Raising a lower bound for paired electrons, a few operators at a time: 8 electrons in 7 orbitals of the molecule O=C=NS

The molecule CHNOS (SMILES O=C=NS). Bond lengths in Å: N–S 1.67; S–H 1.34. We keep 8 electrons in 7 localized RHF/cc-pVDZ orbitals, and freeze the other 30. Filled in the mean field: 1 = σ(N–S), 2 = σ(S–H), 3 = sp(S), 4 = p(S). Empty: 5 = σ*(N–S), 6 = σ*(S–H), 7 = outer d(S). Outer orbitals lie beyond the valence shells.

We keep only the states in which every orbital is empty or holds a pair (seniority zero), so that each orbital is a pseudospin. Let b_p remove the pair from orbital p, and n_p = b_p†b_p. Operators on different orbitals commute, b_p b_p = 0 and b_p b_p† = 1 − n_p. Then H = Σ ε_p n_p + Σ_(p<q) [V_pq n_p n_q + K_pq (b_p†b_q + b_q†b_p)], where ε is the energy of a pair, V the repulsion of two pairs and K the exchange integral. It is defined by these rounded values, in millihartree, and any others are zero.
ε1 = −6540, ε2 = −6448, ε3 = −6520, ε4 = −5970, ε5 = −5362, ε6 = −4937, ε7 = −4706
V12 = 1317, V13 = 1380, V14 = 1441, V15 = 1915, V16 = 1295, V17 = 1499, V23 = 1433, V24 = 1552, V25 = 1450, V26 = 1942, V27 = 1682, V34 = 1675, V35 = 1566, V36 = 1433, V37 = 1817, V45 = 1556, V46 = 1489, V47 = 1697, V56 = 1405, V57 = 1607, V67 = 1621
K12 = 9, K13 = 17, K14 = 15, K15 = 130, K16 = 9, K17 = 12, K23 = 18, K24 = 29, K25 = 19, K26 = 129, K27 = 53, K34 = 86, K35 = 57, K36 = 43, K37 = 51, K45 = 23, K46 = 21, K47 = 79, K56 = 19, K57 = 23, K67 = 24

E₀ is the lowest energy of this H for 4 pairs. Leaving out states can only raise the energy, so a lower bound for this H is not one for the whole active space. ⟨H⟩ is linear in the moments, the expectation values of normal-ordered products. As H is real, we can take the state to be real, so that a product and its adjoint have the same moment. Minimizing ⟨H⟩ over all values of the moments that meet a chosen set of necessary conditions is a semidefinite program, and gives a lower bound (the moment or sum-of-squares hierarchy, or bootstrap).

The conditions that we impose are:
- Products of occupations have the moments of some probability distribution over determinants with 4 pairs. Any other moment has the box bounds ±0.5.
- The square O†O has ⟨O†O⟩ ≥ 0 for every real combination O of the operators in a chosen basis, so that their moment matrix ⟨A†B⟩ is positive semidefinite. The basis can hold products of b, b† and n on up to two orbitals. The matrix has a block for each change in the number of pairs: b (with nb), b† (with nb†), b†b (with 1, n and nn), bb and b†b†. A moment enters the program when it first appears in H or in a condition, so a larger basis can bring new unknowns. So we test a candidate on the known part of its matrix, leaving out the operators whose products with it are new moments.

This H is small enough to diagonalize, so we do that first. To make a trial state, we take the main kets of the exact lowest state, and optimize and round their amplitudes. This trial state, which we don't normalize, gives an upper bound. Its kets list the orbitals that hold a pair.
ψ = 200|1 2 3 4⟩ − 18|1 3 4 6⟩ − 16|2 3 4 5⟩ − 9|1 2 3 7⟩ − 7|1 2 4 5⟩ − 4|1 2 3 5⟩ − 4|1 2 4 6⟩ − 4|1 2 4 7⟩ − 4|1 3 4 7⟩ − 3|1 2 3 6⟩ − 2|1 3 4 5⟩ + |3 4 5 6⟩ + |2 3 5 7⟩ + |1 3 6 7⟩
Its energy is U ≈ −16711.160, and its correlation energy, counted from its first ket, is 31. The orbitals hold 1.99, 1.98, 2.00, 1.99, 0.02, 0.02 and 0.01 electrons, each rounded separately. By the gap we mean U minus the lower bound, and by a gain or loss a rise or fall of the lower bound. We also use E₀ to judge our progress and decide when to stop.

We start with these operators in the basis:
Block b†: b1†, b2†, b3†, b4†, b5†, b6†, b7†
The bound is then −16765.3.

At each step we look for single operators or small groups that would rule out the current minimizer, and shortlist them, mainly by cheap estimates that use ψ. We try each candidate by solving again, and keep the one that raises the bound most per operator. Those that we show or work through are picked afterwards: the winner, and a sample that favours large gains and violations. Choices are made before rounding, and ties or very near ties are broken arbitrarily. Gains, losses and computed bounds follow from the rounded gaps, so a very small gain or loss shows as zero. Moments, matrix entries, weights and other diagnostics are each rounded from unrounded values, so they can disagree in the last digits, or show as zero when small. Numbers are computed in floating point unless they are called proved. Proved bounds are rounded outwards, and the windows between them come from the printed numbers, as do percentages. By the minimizer we mean the optimal moments, taken near their analytic centre if they aren't unique.

In tables, O combines the new operators, and perhaps some already in the basis, so that its square has a negative average at the minimizer.

Steps 1 and 2, showing only what we keep:
step | gap | add | O | ⟨O†O⟩ | in ψ | gain
1 | 54.1 | n7b5† | n7b5† + 0.4 b7† | −0.24 | 0.16 | 17.2
2 | 36.9 | n7b6† | n7b6† + 0.4 b7† | −0.24 | 0.16 | 15.3

Step 3. The gap is 21.62. We try 22 candidates, and show 6.
The off-diagonal moments that lower the minimizer's energy most, relative to ψ, are ⟨b5†b6⟩ = −0.5 (0.00 in ψ; coefficient 38 in ⟨H⟩, counting every term with this moment), ⟨b4†b7⟩ = −0.08 (−0.04 in ψ; coefficient 158 in ⟨H⟩) and ⟨b6†b7⟩ = −0.05 (0.00 in ψ; coefficient 48 in ⟨H⟩).
add | O | ⟨O†O⟩ | in ψ | gain
n5, b5†b6 | n5 + b5†b6 | −1.0 | 0.02 | 14.58
b7†b5, b7†b6 | b7†b5 + b7†b6 | −1.0 | 0.02 | 14.52
b5, b6 | b5 + b6 | −1.0 | 0.02 | 14.45
n5b6† | n5b6† + 0.4 b5† | −0.24 | 0.17 | 11.73
n5b6†, n6b5† | n5b6† + n6b5† | −1.0 | 0.02 | 14.75
n6b5† | n6b5† + 0.4 b6† | −0.24 | 0.17 | 12.59
We keep n6b5†.

The dual solution is a certificate: it writes ⟨H⟩ as the bound plus nonnegative terms, such as weighted squares. A term's slack is its value in ψ, so the slacks add up to the gap and show where the bound, or ψ, falls short. In a tight certificate, an operator's square can therefore have a large weight only if the operator nearly annihilates ψ. A certificate's split into squares isn't unique, so squares that we quote in different places can come from different splits. If a square averages to −v at the minimizer, forcing it up to zero should raise the bound by about kv²/2, where k is its stiffness. A new operator often gains more than that, since it allows other squares too. One extra solve gives the stiffness of every square: 1/k = gᵀ(∇²Φ)⁻¹g, where g is the gradient of that average with respect to the independent moments, and Φ = −μ Σ log det is the interior-point solver's barrier, summed over the blocks and scalar inequalities, at the central path's point with μ = gap/200. These estimates can be a poor guide, so we leave them out at steps where box bounds account for much of the gap, and out of a step's table, or its set of worked examples, if that has an estimate far above the gap.

Step 4. The gap is 9.03. We try 22 candidates, and show 8.
Terms with most slack, taking at most one from each block: the square of b4† + 0.81 b2† + 0.77 n7b5† + 0.54 b3† + … with weight 260 has 4.5.
(a) The minimizer has ⟨b5†b6⟩ = −0.10 (0.00 in ψ; coefficient 38 in ⟨H⟩), ⟨n5⟩ = 0.01, ⟨n6⟩ = 0.01 and ⟨n5n6⟩ = 0. For O = n5b6† + n6b5†,
⟨O†O⟩ = [⟨n5⟩ − ⟨n5n6⟩] + [⟨n6⟩ − ⟨n5n6⟩] + 2⟨b5†b6⟩ = 0.010 + 0.010 − 0.200 = −0.180, against 0.020 in ψ.
Adding n5b6† would bring in 5 new moments, and give the enlarged matrix the lowest eigenvalue −0.092, whose eigenvector's square has stiffness 720, which suggests a gain of 3.0. It gains 2.16.
(b) The minimizer has ⟨b6†b7⟩ = −0.037 (0.00 in ψ; coefficient 48 in ⟨H⟩), ⟨n7⟩ = 0.002 and ⟨n6n7⟩ = 0. For O = n7b6† + 0.9 n6b7†,
⟨O†O⟩ = [⟨n7⟩ − ⟨n6n7⟩] + 0.81[⟨n6⟩ − ⟨n6n7⟩] + 1.8⟨b6†b7⟩ = 0.002 + 0.008 − 0.067 = −0.057, against 0.015 in ψ.
Adding n6b7† would bring in 4 new moments, and give eigenvalue −0.038 and stiffness 1000, so we expect 0.72. It gains 0.67.
(c) The minimizer has ⟨b5†b7⟩ = −0.04. For O = b5 + b6 + 0.7 b7,
⟨O†O⟩ = ⟨n5⟩ + ⟨n6⟩ + 0.49⟨n7⟩ + 2⟨b5†b6⟩ + 1.4⟨b5†b7⟩ + 1.4⟨b6†b7⟩ = 0.01 + 0.01 + 0.00 − 0.20 − 0.06 − 0.05 = −0.29, against 0.028 in ψ.
Adding b5, b6 and b7 would give eigenvalue −0.11 and stiffness 1100, so we expect 6.7. They gain 3.62.
Gains from other candidates: b7†b5 and b7†b6 → 2.11; b7†b5, b7†b6 and n7 → 3.62; n2b5† → 1.06; n5b2† → 1.21; n5b7† → 0.76.
We keep n5b6†.

Step 5. The gap is 6.87. We try 22 candidates, and show 7.
(a) The minimizer has ⟨b6†b7⟩ = −0.047 (0.00 in ψ; coefficient 48 in ⟨H⟩), ⟨n6⟩ = 0.01, ⟨n7⟩ = 0.00 and ⟨n6n7⟩ = 0. For O = b6†b7 + 0.9 n6,
⟨O†O⟩ = [⟨n7⟩ − ⟨n6n7⟩] + 0.81⟨n6⟩ + 1.8⟨b6†b7⟩ = 0.000 + 0.008 − 0.085 = −0.077, against 0.015 in ψ.
Adding n6 and b6†b7 would give eigenvalue −0.041 and stiffness 2100, so we expect 1.8. They gain 1.08.
(b) The minimizer has ⟨n6n7⟩ = 0. For O = n7b6† + 0.9 n6b7†,
⟨O†O⟩ = [⟨n7⟩ − ⟨n6n7⟩] + 0.81[⟨n6⟩ − ⟨n6n7⟩] + 1.8⟨b6†b7⟩ = 0.000 + 0.008 − 0.085 = −0.077, against 0.015 in ψ.
Adding n6b7† would bring in 4 new moments, and give eigenvalue −0.056 and stiffness 770, so we expect 1.2. It gains 1.09.
Gains from other candidates: b7†b5, b7†b6 and n7 → 1.68; b6 and b7 → 1.05; n6b4† → 0.46; n7b4† → 0.91; n5b7† → 1.14.
We keep n5b7†.

Step 6. The gap is 5.73. We try 23 candidates, and show 8.
(a) The minimizer has ⟨b4†b7⟩ = −0.09 (−0.04 in ψ; coefficient 158 in ⟨H⟩) and ⟨n5⟩ = 0.016 (0.008 in ψ). For A = b4†b5† and B = b5†b7†,
⟨A†A⟩ = 1 − ⟨n4⟩ − ⟨n5⟩ + ⟨n4n5⟩ = 0
⟨A†B⟩ = ⟨b4†b7⟩ − ⟨n5b4†b7⟩ = −0.085, ⟨B†B⟩ = 1 − ⟨n5⟩ − ⟨n7⟩ + ⟨n5n7⟩ = 0.98
So O = A + 0.1B has ⟨O†O⟩ = −0.0072, against 0.0032 in ψ.
Adding b4†b5† and b5†b7† would give eigenvalue −0.0073 and stiffness 55000, so we expect 1.5. They gain 0.97.
(b) The minimizer has ⟨b4†b7⟩ = −0.086 (−0.04 in ψ; coefficient 158 in ⟨H⟩), ⟨n7⟩ = 0.001 and ⟨n4n7⟩ = 0.001. For O = n7b4† + 0.1 b7†,
⟨O†O⟩ = [⟨n7⟩ − ⟨n4n7⟩] + 0.01[1 − ⟨n7⟩] + 0.2⟨b4†b7⟩ = 0.0000 + 0.0100 − 0.0172 = −0.0072, against 0.0030 in ψ.
Adding n7b4† would bring in 5 new moments, and give eigenvalue −0.012 and stiffness 22000, so we expect 1.6. It gains 1.56.
(c) The minimizer has ⟨b6†b7⟩ = −0.029 (0.003 in ψ; coefficient 48 in ⟨H⟩), ⟨n6⟩ = 0.009 and ⟨n6n7⟩ = 0. For O = n7b6† + 0.9 n6b7†,
⟨O†O⟩ = [⟨n7⟩ − ⟨n6n7⟩] + 0.81[⟨n6⟩ − ⟨n6n7⟩] + 1.8⟨b6†b7⟩ = 0.001 + 0.007 − 0.052 = −0.044, against 0.015 in ψ.
Adding n6b7† would bring in 4 new moments, and give eigenvalue −0.025 and stiffness 1800, so we expect 0.56. It gains 0.52.
Gains from other candidates: the constant and b4†b7 → 1.55; b5†b4 and b5†b7 → 1.28; b4 and b7 → 1.30; n5b2† → 0.02; n5b4† → 1.02.
We keep n7b4†. To see why n7b4† and b7† go together, note that n7b4†|1 2 3 7⟩ = b7†|1 2 3 4⟩. These kets have amplitudes −9 and 200 in ψ, so they cancel in n7b4† + 0.045 b7†. Its square averages to 0.000008 in ψ, against 0.0020 for n7b4† alone. The new certificate has n7b4† in the square of n7b4† − 0.4 b4† + 0.04 b7† + …, with weight 2132, and its cross terms with n7b4† supply 150 of the coefficient 158 of ⟨b4†b7⟩ in ⟨H⟩.

Step 7. The gap is 4.17. We try 23 candidates, and show 9.
(a) The minimizer has ⟨b6†b7⟩ = −0.058 (0.00 in ψ; coefficient 48 in ⟨H⟩), ⟨n6⟩ = 0.01 and ⟨n7⟩ = 0.00. For O = b6 + b7,
⟨O†O⟩ = ⟨n6⟩ + ⟨n7⟩ + 2⟨b6†b7⟩ = 0.010 + 0.000 − 0.116 = −0.106, against 0.017 in ψ.
Adding b6 and b7 would give eigenvalue −0.051 and stiffness 2800, so we expect 3.6. They gain 1.55.
(b) The minimizer has ⟨n6n7⟩ = 0. For O = n6b7† + n7b6†,
⟨O†O⟩ = [⟨n6⟩ − ⟨n6n7⟩] + [⟨n7⟩ − ⟨n6n7⟩] + 2⟨b6†b7⟩ = 0.010 + 0.000 − 0.116 = −0.106, against 0.017 in ψ.
Adding n6b7† would bring in 4 new moments, and give eigenvalue −0.054 and stiffness 2400, so we expect 3.5. It gains 1.63.
(c) The minimizer has ⟨n5n6⟩ = 0.00, ⟨n5n7⟩ = 0 and ⟨n5b6†b7⟩ = 0. For O = b5†b6 + b5†b7,
⟨O†O⟩ = [⟨n6⟩ − ⟨n5n6⟩] + [⟨n7⟩ − ⟨n5n7⟩] + 2[⟨b6†b7⟩ − ⟨n5b6†b7⟩] = 0.010 + 0.000 − 0.116 = −0.106, against 0.017 in ψ.
Adding b5†b6 and b5†b7 would give eigenvalue −0.053 and stiffness 2700, so we expect 3.8. They gain 1.53.
Gains from other candidates: b5†b2, b5†b6 and b5†b7 → 1.77; b7†b6 and n7 → 1.57; b2, b6 and b7 → 1.78; n5b2† → 0.03; n7b3† → 0.05; n6b4† → 0.83.
We keep n6b7†.

Step 8. The gap is 2.541. We try 22 candidates, and show 11.
Terms with most slack: the square of b2† + 0.84 b3† + 0.54 b1† + 0.17 n7b4† + … with weight 580 has 0.9; 966⟨n1n3n4n7⟩ has 0.38.
(a) The minimizer has ⟨b2†b7⟩ = −0.035 (−0.020 in ψ; coefficient 106 in ⟨H⟩) and ⟨n6⟩ = 0.0095 (0.0086 in ψ). For A = b2†, B = n6b2† and C = b7†,
⟨A†A⟩ = 1 − ⟨n2⟩ = 0.0095
⟨A†B⟩ = ⟨n6⟩ − ⟨n2n6⟩ = 0.00946, ⟨B†B⟩ = ⟨n6⟩ − ⟨n2n6⟩ = 0.0095
⟨A†C⟩ = ⟨b2†b7⟩ = −0.035, ⟨B†C⟩ = ⟨n6b2†b7⟩ = 0.000, ⟨C†C⟩ = 1 − ⟨n7⟩ = 1.00
So O = A − 0.9B + 0.04C has ⟨O†O⟩ = −0.0010, against 0.00060 in ψ.
Adding n6b2† would bring in 6 new moments, and give eigenvalue −0.00087 and stiffness 1200000, so we expect 0.45. It gains 0.439.
(b) The minimizer has ⟨n5⟩ = 0.0099 (0.0080 in ψ) and ⟨b3†b7⟩ = −0.029 (−0.020 in ψ; coefficient 102 in ⟨H⟩). For A = b3†, B = n5b3†, C = b6† and D = b7†,
⟨A†A⟩ = 1 − ⟨n3⟩ = 0.0026
⟨A†B⟩ = ⟨n5⟩ − ⟨n3n5⟩ = 0.00262, ⟨B†B⟩ = ⟨n5⟩ − ⟨n3n5⟩ = 0.0026
⟨A†C⟩ = ⟨b3†b6⟩ = −0.025, ⟨B†C⟩ = ⟨n5b3†b6⟩ = 0.000, ⟨C†C⟩ = 1 − ⟨n6⟩ = 0.99
⟨A†D⟩ = ⟨b3†b7⟩ = −0.029, ⟨B†D⟩ = ⟨n5b3†b7⟩ = 0.000, ⟨C†D⟩ = ⟨b6†b7⟩ = 0.00, ⟨D†D⟩ = 1 − ⟨n7⟩ = 1.00
So O = A − 0.8B + 0.03C + 0.03D has ⟨O†O⟩ = −0.0014, against 0.00027 in ψ.
Adding n5b3† would bring in 6 new moments, and give eigenvalue −0.00091 and stiffness 1200000, so we expect 0.50. It gains 0.314.
Gains from other candidates: b5†b2, b5†b6 and b5†b7 → 0.153; b6†b2, n6 and b6†b7 → 0.191; b7†b2, b7†b6 and n7 → 0.192; b2, b6 and b7 → 0.155; n6b1† → 0.000; n3b4† → 0.019; n4b3† → 0.022; n5b4† → 0.070; b2†b6† and b6†b7† → 0.395.
We keep n6b2†.

Step 9. The gap is 2.102. We try 24 candidates, and show 10.
(a) The minimizer has ⟨n5n6⟩ = 0.0024 (0.0000 in ψ), ⟨n5⟩ = 0.0107 (0.0080 in ψ), ⟨n6⟩ = 0.0081 (0.0086 in ψ), ⟨n2⟩ = 0.9910, ⟨n2n5⟩ = 0.0075, ⟨n2n6⟩ = 0, ⟨b2†b6⟩ = −0.0895, ⟨n2n5n6⟩ = 0 and ⟨n5b2†b6⟩ = −0.001. For O = b2† − n5b2† + n6b2† + 0.2 b6†,
⟨O†O⟩ = [1 − ⟨n2⟩] + [⟨n5⟩ − ⟨n2n5⟩] + [⟨n6⟩ − ⟨n2n6⟩] + 0.04[1 − ⟨n6⟩] − 2[⟨n5⟩ − ⟨n2n5⟩] + 2[⟨n6⟩ − ⟨n2n6⟩] + 0.8⟨b2†b6⟩ − 2[⟨n5n6⟩ − ⟨n2n5n6⟩] − 0.4⟨n5b2†b6⟩ = 0.0600 (diagonal) − 0.0662 (cross terms) = −0.0062, against 0.0010 in ψ.
Adding n5b2† would bring in 5 new moments, and give eigenvalue −0.0026 and stiffness 16000, so we expect 0.054. It gains 0.367.
(b) The minimizer has ⟨b6†b7⟩ = −0.004 (0.003 in ψ; coefficient 48 in ⟨H⟩). For A = b5†b6, B = b5†b7 and C = b5†b2,
⟨A†A⟩ = ⟨n6⟩ − ⟨n5n6⟩ = 0.006
⟨A†B⟩ = ⟨b6†b7⟩ − ⟨n5b6†b7⟩ = −0.0027, ⟨B†B⟩ = ⟨n7⟩ − ⟨n5n7⟩ = 0.001
⟨A†C⟩ = ⟨b2†b6⟩ − ⟨n5b2†b6⟩ = −0.089, ⟨B†C⟩ = ⟨b2†b7⟩ − ⟨n5b2†b7⟩ = −0.028, ⟨C†C⟩ = ⟨n2⟩ − ⟨n2n5⟩ = 0.98
So O = A + 0.8B + 0.1C has ⟨O†O⟩ = −0.010, against 0.0039 in ψ.
Adding b5†b2, b5†b6 and b5†b7 would give eigenvalue −0.0062 and stiffness 13000, so we expect 0.25. They gain 0.129.
Gains from other candidates: b5†b2, n5 and b5†b6 → 0.246; b6†b2, n6 and b6†b7 → 0.177; b7†b2, b7†b6 and n7 → 0.197; b2, b6 and b7 → 0.174; n4b2† → 0.001; n5b3† → 0.309; n7b3† → 0.001; b3†b5†, b5†b6† and b5†b7† → 0.309.
We keep n5b2†.

Step 10. The gap is 1.735. We try 18 candidates, and show 9.
Terms with most slack: the square of b2† − 0.89 n6b2† + 0.3 b3† + 0.23 n7b6† + … with weight 660 has 0.72; 552⟨n1n2n4n7⟩ has 0.22.
(a) The minimizer has ⟨n5⟩ = 0.0100 (0.0080 in ψ). For A = b3†, B = n5b3† and C = b2†,
⟨A†A⟩ = 1 − ⟨n3⟩ = 0.0026
⟨A†B⟩ = ⟨n5⟩ − ⟨n3n5⟩ = 0.00259, ⟨B†B⟩ = ⟨n5⟩ − ⟨n3n5⟩ = 0.0026
⟨A†C⟩ = ⟨b2†b3⟩ = 0.0031, ⟨B†C⟩ = ⟨n5b2†b3⟩ = 0.0003, ⟨C†C⟩ = 1 − ⟨n2⟩ = 0.009
So O = A − 0.8B − 0.3C has ⟨O†O⟩ = −0.00079, against 0.00026 in ψ.
Adding n5b3† would bring in 6 new moments, and give eigenvalue −0.00090 and stiffness 1200000, so we expect 0.49. It gains 0.295.
(b) The minimizer has ⟨n6⟩ = 0.0081 (0.0086 in ψ). For A = n6b1† and B = n6b5†,
⟨A†A⟩ = ⟨n6⟩ − ⟨n1n6⟩ = 0
⟨A†B⟩ = ⟨n6b1†b5⟩ = −0.00061, ⟨B†B⟩ = ⟨n6⟩ − ⟨n5n6⟩ = 0.0080
So O = A + 0.1B has ⟨O†O⟩ = −0.000042, against 0.000022 in ψ.
Adding n6b1† would bring in 6 new moments, and give eigenvalue −0.00011 and stiffness 500000, so we expect 0.003. It gains 0.001.
(c) The minimizer has ⟨n5⟩ = 0.0100 (0.0080 in ψ). For A = b3†b5†, B = b2†b5† and C = b5†b7†,
⟨A†A⟩ = 1 − ⟨n3⟩ − ⟨n5⟩ + ⟨n3n5⟩ = 0
⟨A†B⟩ = ⟨b2†b3⟩ − ⟨n5b2†b3⟩ = 0.0028, ⟨B†B⟩ = 1 − ⟨n2⟩ − ⟨n5⟩ + ⟨n2n5⟩ = 0.008
⟨A†C⟩ = ⟨b3†b7⟩ − ⟨n5b3†b7⟩ = −0.029, ⟨B†C⟩ = ⟨b2†b7⟩ − ⟨n5b2†b7⟩ = −0.02, ⟨C†C⟩ = 1 − ⟨n5⟩ − ⟨n7⟩ + ⟨n5n7⟩ = 0.99
So O = A − 0.2B + 0.02C has ⟨O†O⟩ = −0.0014, against 0.00002 in ψ.
Adding b2†b5†, b3†b5† and b5†b7† would give eigenvalue −0.0014 and stiffness 580000, so we expect 0.57. They gain 0.295.
Gains from other candidates: b5†b2, n5 and b5†b6 → 0.203; b6†b2, b6†b5 and n6 → 0.203; b7†b2, b7†b5 and b7†b6 → 0.202; b2, b5 and b6 → 0.203; n6b3† → 0.086; b2†b5† and b3†b5† → 0.191.
We keep n5b3†. The new certificate has n5b3† in the square of n5b3† − 0.53 b3† + 0.03 n5b7† + 0.016 b5† + …, with weight 3370, and its cross terms with n5b3† supply 107 of the coefficient 114 of ⟨b3†b5⟩ in ⟨H⟩.

Step 11. The gap is 1.440. We try 18 candidates, and show 9.
Off the diagonal, the energy is lowered most by ⟨b4†b7⟩ = −0.050 (−0.045 in ψ; coefficient 158 in ⟨H⟩), ⟨b3†b7⟩ = −0.025 (−0.020 in ψ; coefficient 102 in ⟨H⟩), ⟨b5†b6⟩ = −0.008 (0.002 in ψ; coefficient 38 in ⟨H⟩) and ⟨b6†b7⟩ = −0.005 (0.003 in ψ; coefficient 48 in ⟨H⟩).
add | lowest eigenvector of the enlarged matrix | eigenvalue −v | eigenvector's square in ψ | k | kv²/2 | gain
b5†b2, n5, b5†b6 | 0.8 b5†b6 + 0.6 n5 + 0.08 b5†b2 | −0.0050 | 0.0038 | 44000 | 0.55 | 0.150
b6†b2, b6†b5, n6 | 0.8 n6 + 0.6 b6†b5 + 0.08 b6†b2 | −0.0051 | 0.0038 | 42000 | 0.55 | 0.151
b7†b2, b7†b6, n7 | 0.7 b7†b6 + 0.7 n7 + 0.08 b7†b2 | −0.0046 | 0.0025 | 44000 | 0.47 | 0.142
b2, b5, b6 | 0.8 b6 + 0.6 b5 + 0.08 b2 | −0.0050 | 0.0038 | 43000 | 0.54 | 0.149
n7b1† | 0.9 n7b1† + 0.5 b1† + 0.04 b5† + … | −0.000084 | 0.00011 | 290000 | 0.001 | 0.004
n6b3† | 0.8 b3† − 0.5 n6b3† + 0.06 n5b3† + 0.03 b5† + … | −0.00043 | 0.000039 | 2100000 | 0.19 | 0.179
n7b3† | 0.7 n5b3† − 0.6 n7b3† + 0.3 b3† + 0.03 b5† + … | −0.0010 | 0.00003 | 110000 | 0.055 | 0.048
n5b4† | 0.7 b4† − 0.6 n5b4† + 0.5 n7b4† + 0.06 b7† + … | −0.0012 | 0.00005 | 81000 | 0.058 | 0.057
b2†b6†, b3†b6†, b5†b6† | 0.8 b3†b6† − 0.5 b2†b6† + 0.023 b5†b6† | −0.00039 | 0.000038 | 2700000 | 0.21 | 0.178
We keep n6b3†.

Step 12. The gap is 1.261. We try 17 candidates, and show 9.
Terms with most slack: the square of b3† + 0.99 b2† − 0.97 n6b2† − 0.89 n6b3† + … with weight 528 has 0.70.
(a) The minimizer has ⟨b6†b7⟩ = −0.005 (0.003 in ψ; coefficient 48 in ⟨H⟩). For A = n6, B = b6†b7 and C = b6†b2,
⟨A†A⟩ = ⟨n6⟩ = 0.009
⟨A†B⟩ = ⟨b6†b7⟩ = −0.0047, ⟨B†B⟩ = ⟨n7⟩ − ⟨n6n7⟩ = 0.003
⟨A†C⟩ = ⟨b2†b6⟩ = −0.089, ⟨B†C⟩ = ⟨b2†b7⟩ − ⟨n6b2†b7⟩ = −0.021, ⟨C†C⟩ = ⟨n2⟩ − ⟨n2n6⟩ = 0.99
So O = A + 0.8B + 0.1C has ⟨O†O⟩ = −0.0079, against 0.0039 in ψ.
Adding b6†b2, n6 and b6†b7 would give eigenvalue −0.0050 and stiffness 46000, so we expect 0.58. They gain 0.164.
(b) The minimizer has ⟨n5n7⟩ = 0.0011 (0.0000 in ψ) and ⟨b4†b7⟩ = −0.050 (−0.045 in ψ; coefficient 158 in ⟨H⟩). For A = b4†, B = n5b4†, C = n7b4† and D = b7†,
⟨A†A⟩ = 1 − ⟨n4⟩ = 0.0033
⟨A†B⟩ = ⟨n5⟩ − ⟨n4n5⟩ = 0.0020, ⟨B†B⟩ = ⟨n5⟩ − ⟨n4n5⟩ = 0.0020
⟨A†C⟩ = ⟨n7⟩ − ⟨n4n7⟩ = 0.0025, ⟨B†C⟩ = ⟨n5n7⟩ − ⟨n4n5n7⟩ = 0.0011, ⟨C†C⟩ = ⟨n7⟩ − ⟨n4n7⟩ = 0.0025
⟨A†D⟩ = ⟨b4†b7⟩ = −0.050, ⟨B†D⟩ = ⟨n5b4†b7⟩ = 0.000, ⟨C†D⟩ = ⟨b4†b7⟩ = −0.050, ⟨D†D⟩ = 1 − ⟨n7⟩ = 1.00
So O = A − B + C + 0.1D has ⟨O†O⟩ = −0.0034, against 0.00035 in ψ.
Adding n5b4† would bring in 4 new moments, and give eigenvalue −0.0013 and stiffness 69000, so we expect 0.058. It gains 0.063.
Gains from other candidates: b5†b2, n5 and b5†b6 → 0.174; b5†b2, b5†b6 and b5†b7 → 0.101; b7†b2, b7†b6 and n7 → 0.166; b2, b6 and b7 → 0.162; n3b4† → 0.013; b2†b5†, b4†b5† and b5†b7† → 0.062; b4†b5† and b5†b7† → 0.013.
We keep n5b4†. The new certificate has n5b4† in the square of n5b3† − 0.84 n5b4† + 0.75 b4† − 0.69 b3† + …, with weight 301.

Step 13. The gap is 1.198. We try 16 candidates, and show 7.
(a) The minimizer has ⟨n6b2†b5⟩ = 0.00065 (0.0000 in ψ; coefficient 0 in ⟨H⟩), ⟨n2n6⟩ = 0.0007, ⟨n3n6⟩ = 0.008, ⟨n5n6⟩ = 0.0000, ⟨n6b2†b3⟩ = 0.0020 and ⟨n6b3†b5⟩ = −0.0001. For O = b5b6 − 0.8 b2b6 + 0.2 b3b6,
⟨O†O⟩ = ⟨n5n6⟩ + 0.64⟨n2n6⟩ + 0.04⟨n3n6⟩ − 1.6⟨n6b2†b5⟩ + 0.4⟨n6b3†b5⟩ − 0.32⟨n6b2†b3⟩ = 0.00000 + 0.00045 + 0.00032 − 0.00104 − 0.00004 − 0.00064 = −0.00095, against 0.00018 in ψ.
Adding b2b6, b3b6 and b5b6 would give eigenvalue −0.00051 and stiffness 360000, so we expect 0.047. They gain 0.054.
(b) The minimizer has ⟨b5†b6⟩ = −0.008 (0.002 in ψ; coefficient 38 in ⟨H⟩). For A = n6, B = b6†b5 and C = b6†b2,
⟨A†A⟩ = ⟨n6⟩ = 0.009
⟨A†B⟩ = ⟨b5†b6⟩ = −0.0085, ⟨B†B⟩ = ⟨n5⟩ − ⟨n5n6⟩ = 0.008
⟨A†C⟩ = ⟨b2†b6⟩ = −0.090, ⟨B†C⟩ = ⟨b2†b5⟩ − ⟨n6b2†b5⟩ = −0.009, ⟨C†C⟩ = ⟨n2⟩ − ⟨n2n6⟩ = 0.99
So O = A + 0.7B + 0.1C has ⟨O†O⟩ = −0.0083, against 0.0059 in ψ.
Adding b6†b2, b6†b5 and n6 would give eigenvalue −0.0055 and stiffness 72000, so we expect 1.1. They gain 0.199.
Gains from other candidates: b5†b2, n5 and b5†b6 → 0.198; b6†b2, n6 and b6†b7 → 0.198; b7†b2, b7†b6 and n7 → 0.197; b2, b6 and b7 → 0.197; n2b5† → 0.055.
We keep b6†b2, b6†b5 and n6. Note that n6|1 3 4 6⟩ = b6†b2|1 2 3 4⟩. These kets have amplitudes −18 and 200 in ψ, so they cancel in n6 + 0.09 b6†b2. Its square averages to 0.00063 in ψ, against 0.0086 for n6 alone. The new certificate has b6†b2 in the square of n6 + 0.31 b6†b5 + 0.09 b6†b2, with weight 48.

Step 14. The gap is 0.999. We try 20 candidates, and show 8.
Off the diagonal, the energy is lowered most by ⟨b4†b7⟩ = −0.049 (−0.045 in ψ; coefficient 158 in ⟨H⟩), ⟨b6†b7⟩ = −0.005 (0.003 in ψ; coefficient 48 in ⟨H⟩), ⟨b5†b7⟩ = −0.005 (0.002 in ψ; coefficient 46 in ⟨H⟩) and ⟨b3†b6⟩ = −0.0221 (−0.0196 in ψ; coefficient 86 in ⟨H⟩).
add | eigenvector | −v | in ψ | k | kv²/2 | gain
b5†b4, n5, b5†b7 | 0.9 b5†b7 + 0.5 n5 + 0.05 b5†b4 | −0.0028 | 0.0034 | 140000 | 0.55 | 0.132
b6†b1 | 0.8 n6 + 0.6 b6†b5 + 0.07 b6†b2 + 0.06 b6†b1 | −0.0017 | 0.0020 | 110000 | 0.16 | 0.050
b6†b3 | 0.9 n6 + 0.4 b6†b5 + 0.09 b6†b2 + 0.03 b6†b3 | −0.0010 | 0.0014 | 230000 | 0.12 | 0.052
b6†b3, b6†b4, b6†b7 | 0.7 b6†b7 + 0.6 n6 + 0.4 b6†b5 + 0.07 b6†b2 + … | −0.012 | 0.0010 | 24000 | 1.7 | 0.496
b6†b7 | 0.7 n6 + 0.7 b6†b7 + 0.3 b6†b5 + 0.08 b6†b2 | −0.0074 | 0.0043 | 38000 | 1.0 | 0.280
b7†b2, b7†b6, n7 | 0.8 b7†b6 + 0.7 n7 + 0.08 b7†b2 | −0.0055 | 0.0024 | 90000 | 1.4 | 0.195
b7†b4, b7†b5, n7 | 0.9 n7 + 0.5 b7†b5 + 0.05 b7†b4 + … | −0.0028 | 0.0034 | 140000 | 0.55 | 0.132
b2, b6, b7 | 0.8 b6 + 0.7 b7 + 0.08 b2 | −0.0055 | 0.0024 | 67000 | 1.0 | 0.191
We keep b6†b7.

Step 15. The gap is 0.719. We try 29 candidates, and show 9.
Off the diagonal, the energy is lowered most by ⟨b4†b7⟩ = −0.0485 (−0.0450 in ψ; coefficient 158 in ⟨H⟩), ⟨b5†b7⟩ = −0.005 (0.002 in ψ; coefficient 46 in ⟨H⟩) and ⟨b3†b6⟩ = −0.0221 (−0.0196 in ψ; coefficient 86 in ⟨H⟩).
add | eigenvector | −v | in ψ | k | kv²/2 | gain
b5†b1, n5, b5†b7 | 0.7 n5 + 0.7 b5†b7 + 0.1 n6 + 0.06 b5†b1 + … | −0.0029 | 0.0040 | 56000 | 0.24 | 0.076
b5†b4, n5, b5†b7 | 0.9 b5†b7 + 0.5 n5 + 0.1 n6 + 0.05 b5†b4 + … | −0.0026 | 0.0033 | 90000 | 0.30 | 0.092
b6†b1 | 0.7 b6†b5 + 0.5 b6†b7 + 0.5 n6 + 0.06 b6†b1 + … | −0.0024 | 0.0039 | 30000 | 0.086 | 0.072
b6†b3 | 0.7 n6 + 0.5 b6†b7 + 0.5 b6†b5 + 0.04 b6†b3 + … | −0.0017 | 0.0032 | 150000 | 0.22 | 0.075
b6†b4 | 0.8 b6†b7 + 0.5 n6 + 0.4 b6†b5 + 0.05 b6†b4 + … | −0.0025 | 0.0026 | 50000 | 0.16 | 0.092
n5n6 | 0.8 n5n6 − 0.6 b6†b7 − 0.2 b6†b5 − 0.09 n6 + … | −0.0024 | 0.0018 | 3400 | 0.010 | 0.003
b1, b5, b7 | 0.8 b5 + 0.7 b7 + 0.06 b1 | −0.0027 | 0.0039 | 43000 | 0.16 | 0.058
n7b1† | 0.8 n7b1† + 0.5 b1† + 0.04 n7b5† + 0.04 b5† + … | −0.000094 | 0.00011 | 3000000 | 0.013 | 0.012
n7b3† | 0.6 b3† − 0.6 n7b3† + 0.6 n6b3† + 0.03 b6† + … | −0.00049 | 0.000044 | 130000 | 0.016 | 0.004
We keep b6†b4. Note that b6†b7|1 2 3 7⟩ = b6†b4|1 2 3 4⟩. These kets have amplitudes −9 and 200 in ψ, so they cancel in b6†b7 + 0.045 b6†b4. Its square averages to 0.00079 in ψ, against 0.0028 for b6†b7 alone. The new certificate has b6†b4 in the square of b6†b7 + n6 + 0.51 b6†b5 + 0.07 b6†b4 + …, with weight 24.

With 17 operators added, the bound is −16711.787 and the gap is 0.627. We stop here to keep the program small.

Gains from completing one block: b†b → 0.402; b → 0.401; b† → 0.175; bb → 0.136; b†b† → 0.033.
Putting every allowed operator into the basis would leave a gap of 0.225.

A cheaper search takes the candidate with the highest score per operator at each step, without trying the others. Let −v be the lowest eigenvalue that the candidate's block would have at the minimizer, and s the average in ψ of that eigenvector's square. From the same start, each score picks up to 15 operators, and stops sooner if it finds no candidate that fits. These are its picks, and the gap after each:
By the violation v: n6b7† and n7b6† → 37.9; n5b6† and n6b5† → 23.18; n5b7† and n7b5† → 5.21; n7b4† → 2.541; b5†b2, b5†b6 and b5†b7 → 2.388; n5 → 2.119; b5†b4 → 1.913; n5b2† → 1.406; n5b6 and n5b7 → 1.282.
By the relative violation v/(v + s): n7b4† → 52.5; n7b5† → 35.8; n5b7† → 34.2; n5b4† → 34.1; n7b3† → 34.1; n4b3† → 34.0; n7b1† → 34.0; n6b5† → 21.12; n5b6† → 19.25; n5b3† → 19.14; n6b3† → 19.12; n6b4† → 19.12; n5b2† → 19.12; n1b2† → 19.08; n1b3† → 19.08.
By their product v²/(v + s): b5, b6 and b7 → 5.41; n7b4† → 2.703; b2 → 2.408; b4 → 1.740; b3 → 1.180; b1 → 1.120; n2b3† → 1.072; n2b3 → 0.971; n2b1† → 0.876; n2b1 → 0.853; n7b2† → 0.847; n2b6 → 0.728; n2b6† → 0.528.
The search above left 0.999 after 15 operators.

The sum-of-squares certificate for the conditions that we chose, rounded to rational numbers and verified in exact arithmetic, proves E₀ ≥ −16711.787. These are some of its main squares:
weight | operator | slack
3645 | n7b4† − 0.42 b4† + 0.03 b7† + … | 0.03
3013 | n5b3† − 0.6 b3† − 0.24 b2† + 0.15 n6b2† + … | 0.03
2242 | b2† − 0.56 n5b2† − 0.33 n6b2† + 0.21 n6b3† + … | 0.04
1613 | b1† + 0.08 b5† + … | 0.14
1351 | n5b2† + 0.24 b3† − 0.16 n6b3† + 0.15 n5b4† + … | 0.04
1147 | n6b3† − 0.51 b3† − 0.47 n6b2† − 0.05 b4† + … | 0.02
Note that b1†|2 3 4 5⟩ = b5†|1 2 3 4⟩. These kets have amplitudes −16 and 200 in ψ, so they cancel in b1† + 0.08 b5†. Its square averages to 0.000016 in ψ, against 0.0063 for b1† alone.

With the trial state, we have proved −16711.787 ≤ E₀ ≤ −16711.160, a window of 0.627, or 2.0% of ψ's correlation energy. Our earlier diagonalization gave E₀ ≈ −16711.385, so the lower bound is off by 0.402 and the upper by 0.225.